Two-sided bounds on the three lowest D levels of charges −1, −2/3, +3 with masses 2, 1, ∞

Particles 1, 2 and 3 have charges −1, −2/3, +3 and masses 2, 1, ∞, and move in continuous space. With ħ = 1,
H = p₁²/4 + p₂²/2 − 3/r₁ − 2/r₂ + 2/(3r₁₂),
where r₁ and r₂ are measured from particle 3.
The D sector has L = 2 and even parity. Its continuum starts at E∞ = −9, the 1s energy of the pair (1, 3). Enclose its lowest levels E₁ ≤ E₂ ≤ E₃, relative to the binding energies Bₖ = E∞ − Eₖ.

Bounds and the final ranges are rounded outwards (lower ends down, upper ends up). Gaps, shortfalls and percentages in the text come from the printed numbers, unless stated otherwise.

Dropping the repulsion. Removing the positive term 2/(3r₁₂) lowers every level and leaves the hydrogenic energies −9/n₁² − 2/n₂², of which those with both particles above 1s lie in the continuum. So E₁ ≥ −9.22223 (1s3d), E₂ ≥ −9.12500 (1s4d), E₃ ≥ −9.08000 (1s5d) and E₄ ≥ −9.05556 (1s6d). Particle 1's orbital is named first. The radial functions begin 1s ∝ exp(−6r₁), 3d ∝ r₂² exp(−(2/3)r₂), 4d ∝ r₂²(1 − (1/6)r₂) exp(−0.5r₂), 5d ∝ r₂²(1 − (4/15)r₂ + 0.0152r₂²) exp(−0.4r₂) and 6d ∝ r₂²(1 − (1/3)r₂ + (2/63)r₂² − 8.82e-4r₂³) exp(−(1/3)r₂).

Bazley's projection. Part of the repulsion can be put back: summed over the lowest j of these states, Cauchy–Schwarz gives 1/r₁₂ ≥ Σ |m⟩(D⁻¹)ₘₙ⟨n| with Dₘₙ = ⟨m|r₁₂|n⟩. For 1s3d, 1s4d, 1s5d and 1s6d,
D ≈ [5.26, −1.69, −0.663, −0.389; −1.69, 10.5, −3.09, −1.21; −0.663, −3.09, 17.3, −4.75; −0.389, −1.21, −4.75, 25.5],
(2/3)D⁻¹ ≈ [0.137, 0.0260, 0.0114, 0.00545; 0.0260, 0.0732, 0.0159, 0.00684; 0.0114, 0.0159, 0.0443, 0.00919; 0.00545, 0.00684, 0.00919, 0.0283],
whose diagonal keeps 93%, 88%, 83% and 76% of their mean repulsions 0.148, 0.0833, 0.0533 and 0.0370. Adding such a matrix, unrounded, to the j energies and diagonalizing gives the bounds below, for some of the j tried. States left out keep their energies, and are named in brackets where they set a bound.
j | up to | E₁ ≥ | E₂ ≥ | E₃ ≥ | E₄ ≥
1 | 1s3d | −9.12500 (1s4d) | −9.09539 | −9.08000 (1s5d) | −9.05556 (1s6d)
2 | 1s4d | −9.09962 | −9.08000 (1s5d) | −9.05556 (1s6d) | −9.04692
3 | 1s5d | −9.09958 | −9.05603 | −9.05556 (1s6d) | −9.04082 (1s7d)
4 | 1s6d | −9.09955 | −9.05603 | −9.04082 (1s7d) | −9.03580
5 | 1s7d | −9.09952 | −9.05603 | −9.03583 | −9.03125 (1s8d)
6 | 1s8d | −9.09951 | −9.05602 | −9.03583 | −9.02486
15 | 1s17d | −9.09946 | −9.05600 | −9.03582 | −9.02486

Temple and Lehmann. Take the bound on E₄, rounded down, as ρ = −9.0249. No level lies between E₃ and ρ, so (H − E₃)(H + 9.0249) ≥ 0. Any ψ with ⟨H⟩ < −9.0249 and variance σ² then gives E₃ ≥ ⟨H⟩ − σ²/(−9.0249 − ⟨H⟩). Temple's bound uses the third Rayleigh–Ritz function, and Lehmann's the function that maximizes the right-hand side, among
ψ = [w₂²P(Ω) + w₁w₂P(Ω − 2) + w₁²P(Ω − 4)] exp(−6r₁ − 0.27r₂) + [w₂²P(Ω − 1) + w₁w₂P(Ω − 2)] exp(−4.6r₁ − 4.6r₂),
where wⱼ = xⱼ + iyⱼ, and each P(n) is any polynomial of degree n in r₁, r₂, r₁₂ (absent for n < 0). For φ = w₂² exp(−6r₁ − 0.27r₂), with θᵢ the angle at particle i,
Hφ/φ ≈ −9.03645 − 1.19/r₂ + 2/(3r₁₂),
[H, r₁₂]φ/φ ≈ −3.5/r₁₂ + 3 cos θ₁ + 0.27 cos θ₂ + 2w₁/(w₂r₁₂),
so a factor 1 + (4/9)r₁₂ cancels φ's pole at r₁₂ = 0. The table gives the Ritz upper bound, that function's variance, the two lower bounds, and the gap from Lehmann to Ritz.
Ω | terms | Ritz | σ² | Temple | Lehmann | gap/B₃ | seconds
1 | 5 | −0.071 | 27.2 | – | – | – | 0.01
2 | 16 | −9.03554 | 6.36e-6 | −9.03614 | −9.03610 | 0.016 | 0.04
3 | 38 | −9.03555 | 3.98e-6 | −9.03593 | −9.03586 | 0.0087 | 0.09
4 | 76 | −9.03555 | 2.38e-6 | −9.03578 | −9.03571 | 0.0045 | 0.3
5 | 135 | −9.035556 | 1.17e-6 | −9.03567 | −9.035622 | 0.0019 | 0.9
6 | 220 | −9.035556 | 4.76e-7 | −9.035601 | −9.035583 | 7.6e-4 | 3
Up to Ω = 1 the Ritz value exceeds −9.0249, so no lower bound is given. Interval arithmetic certifies −9.035583 ≤ E₃ ≤ −9.035556, and the upper bound gives the scale B₃ ≈ 0.03556.

A certificate of 10 terms:
ψ = (1 − 0.171r₂ + 0.000921r₁₂ + 0.0056r₂² − 0.000128r₂r₁₂ + 0.0000444r₂³ + 0.00000386r₂²r₁₂) w₂² exp(−6r₁ − 0.27r₂) + (−0.000219) w₁w₂ exp(−6r₁ − 0.27r₂) + (−1.6r₂² + 1.51r₂r₁₂) w₂² exp(−4.6r₁ − 4.6r₂)
has ⟨H⟩ ≈ −9.035550 and σ² ≈ 3.71e-6. Subtracting 3.71e-6/0.01065 gives E₃ ≥ −9.03590, which is 0.0097 B₃ short of the upper bound. Refitting without each term in turn, with unrounded coefficients, multiplies the shortfall by 12, 6.9, 1.2, 2.4, 1.2, 1.2, 1.2, 1.0, 1.2, 1.2. With so few terms the bound is still weaker than Bazley's −9.03582.

What mattered for E₃. With the space at Ω = 4 restricted in one way at a time, the unrounded bounds lie this far from the unrounded Ritz value at Ω = 6, in units of B₃:
restriction | terms | Ritz above | Lehmann below
full space | 76 | 4.2e-6 | 0.0043
without exp(−4.6r₁ − 4.6r₂) | 46 | 9.2e-6 | 0.0076
no r₁₂ in P | 38 | 1.1e-5 | 0.0086
even powers of r₁₂ in P | 50 | 7.7e-6 | 0.0066
P linear in r₁₂ | 60 | 4.3e-6 | 0.0044
P quadratic in r₁₂ | 71 | 4.2e-6 | 0.0043
only the factor w₂² | 55 | 4.9e-6 | 0.0048
exact cusps for each factor and exponential | 52 | 0.029 | 0.046

Level 2. The lower bound on E₃, rounded down, now serves as ρ = −9.0356, with
ψ = [w₂²P(Ω) + w₁w₂P(Ω − 2) + w₁²P(Ω − 4)] exp(−6r₁ − 0.43r₂) + [w₂²P(Ω − 1) + w₁w₂P(Ω − 2)] exp(−4.6r₁ − 4.6r₂). Its first term has Hφ/φ ≈ −9.09245 − 0.71/r₂ + 2/(3r₁₂).
Ω | terms | Ritz | σ² | Temple | Lehmann | gap/B₂ | seconds
1 | 5 | −9.0457 | 0.00101 | −9.146 | −9.100 | 0.98 | 0.01
2 | 16 | −9.0545 | 1.97e-4 | −9.065 | −9.0572 | 0.049 | 0.04
3 | 38 | −9.05547 | 4.89e-5 | −9.0580 | −9.05574 | 0.0049 | 0.09
4 | 76 | −9.055551 | 6.19e-6 | −9.05587 | −9.055597 | 8.3e-4 | 0.2
5 | 135 | −9.0555565 | 7.90e-7 | −9.055597 | −9.0555663 | 1.8e-4 | 0.6
6 | 220 | −9.05555676 | 8.07e-8 | −9.0555609 | −9.0555589 | 3.9e-5 | 2
At Ω = 2, by the unrounded values, Lehmann gives up about 4.3e-4 in ⟨H⟩ to cut σ² from 1.97e-4 to 5.60e-5. So −9.0555589 ≤ E₂ ≤ −9.05555676, and the upper bound gives the scale B₂ ≈ 0.05556.

A certificate of 9 terms:
ψ = (1 − 0.042r₂ + 0.0071r₁₂ + 0.0000011r₁r₁₂ − 0.00062r₁₂² − 0.00092r₂³ + 0.000016r₁₂³) w₂² exp(−6r₁ − 0.43r₂) + (−1.6r₂² + 1.4r₂r₁₂) w₂² exp(−4.6r₁ − 4.6r₂)
has ⟨H⟩ ≈ −9.055347 and σ² ≈ 9.76e-6. Subtracting 9.76e-6/0.019747 gives E₂ ≥ −9.05585, which is 0.0053 B₂ short of the upper bound. Refitted without each term in turn, the shortfall grows by factors of 40, 3.5, 1.7, 1.0, 1.4, 150, 1.2, 1.3, 1.3.

Uncertified moments of three trial functions for E₂, where a cusp is the mean logarithmic slope of ψ at contact:
function | Ritz, Ω = 2 | Lehmann, Ω = 2 | Ritz, Ω = 6
⟨r₁⟩ | 0.2500 | 0.2500 | 0.2500
⟨r₂⟩ | 14.07 | 13.41 | 15.75
⟨r₁₂⟩ | 14.08 | 13.41 | 15.75
⟨1/r₁₂⟩ | 0.09250 | 0.1008 | 0.08333
cusp in r₁ (Kato's value: −6) | −6.000 | −6.000 | −6.000

Level 1. The lower bound on E₂, rounded down, now serves as ρ = −9.0556, with
ψ = [w₂²P(Ω) + w₁w₂P(Ω − 2) + w₁²P(Ω − 4)] exp(−6r₁ − 0.58r₂) + [w₂²P(Ω − 1) + w₁w₂P(Ω − 2)] exp(−4.6r₁ − 4.6r₂). Its first term has Hφ/φ ≈ −9.1682 − 0.26/r₂ + 2/(3r₁₂).
Ω | terms | Ritz | σ² | Temple | Lehmann | gap/B₁ | seconds
0 | 1 | −9.089 | 0.00130 | −9.128 | −9.128 | 0.39 | 0.01
1 | 5 | −9.0980 | 1.93e-4 | −9.1026 | −9.0998 | 0.018 | 0.01
2 | 16 | −9.0987187 | 3.844e-5 | −9.09962 | −9.09891 | 0.0019 | 0.03
3 | 38 | −9.0987655 | 4.66e-6 | −9.09888 | −9.098802 | 3.7e-4 | 0.08
4 | 76 | −9.0987679 | 7.06e-7 | −9.098785 | −9.0987750 | 7.2e-5 | 0.3
5 | 135 | −9.0987680 | 8.83e-8 | −9.0987701 | −9.0987693 | 1.3e-5 | 0.7
6 | 220 | −9.09876801 | 1.69e-8 | −9.09876841 | −9.09876825 | 2.4e-6 | 3
At Ω = 2, by the unrounded values, Lehmann gives up about 1.0e-4 in ⟨H⟩ to cut σ² from 3.844e-5 to 1.27e-5. So −9.09876825 ≤ E₁ ≤ −9.09876801, and the upper bound gives the scale B₁ ≈ 0.09877.

A certificate of 8 terms:
ψ = (1 + 0.17r₂ + 0.0095r₁₂ − 0.0098r₁r₂ + 0.0098r₁r₁₂ − 0.00052r₁₂² + 0.0014r₂³) w₂² exp(−6r₁ − 0.58r₂) + (0.47r₂r₁₂) w₂² exp(−4.6r₁ − 4.6r₂)
has ⟨H⟩ ≈ −9.098757 and σ² ≈ 6.23e-6. Subtracting 6.23e-6/0.043157 gives E₁ ≥ −9.09891, which is 0.0014 B₁ short of the upper bound. Refitted without each term in turn, the shortfall grows by factors of 52, 21, 1.8, 1.6, 1.6, 1.4, 6.0, 1.2.

Where the slack in E₁ is. By quadrature, each range of the larger distance holds these shares of the Ritz function's probability and variance:
max(r₁, r₂) | probability at Ω = 4 | σ² at Ω = 2 | σ² at Ω = 4
below 0.08 | < 0.1% | < 0.1% | < 0.1%
0.08 to 0.8 | < 0.1% | 39.7% | 39.7%
0.8 to 8 | 56.7% | 50.9% | 47.3%
8 to 20 | 43.2% | 9.0% | 10.6%
above 20 | 0.1% | 0.4% | 2.4%

Bazley's slack. At j = 15, with an eigenvector of about 0.880 1s3d − 0.472 1s4d − 0.042 1s5d − 0.023 1s6d + …, the bound E₁ ≥ −9.09946 falls short of the best upper bound by 0.0070 B₁. By the unrounded bounds, adding the single state 2p2p recovers 2.2% of the shortfall, 2s3d 0.017%, 2p3p 1.5%, 3p2p 0.30% and 3s3d 0.0021%. Adding 3d2s recovers under 0.001%. These gains needn't add, and these states together recover 3.4%.

What follows. Far out, particle 2 feels −4/(3r), so B = 8/(9ν²) defines an effective quantum number ν. The last 3 columns show how far each lower bound falls short of the best upper one, divided by that level's scale.
k | Bₖ | ν | no repulsion | Bazley | Lehmann
1 | 0.09876801 to 0.09876825 | 2.999957 to 2.999961 | 1.2 | 0.0070 | 2.4e-6
2 | 0.05555676 to 0.05555890 | 3.99987 to 3.99996 | 1.2 | 0.0080 | 3.9e-5
3 | 0.035556 to 0.035583 | 4.998 to 5.000 | 1.2 | 0.0074 | 7.6e-4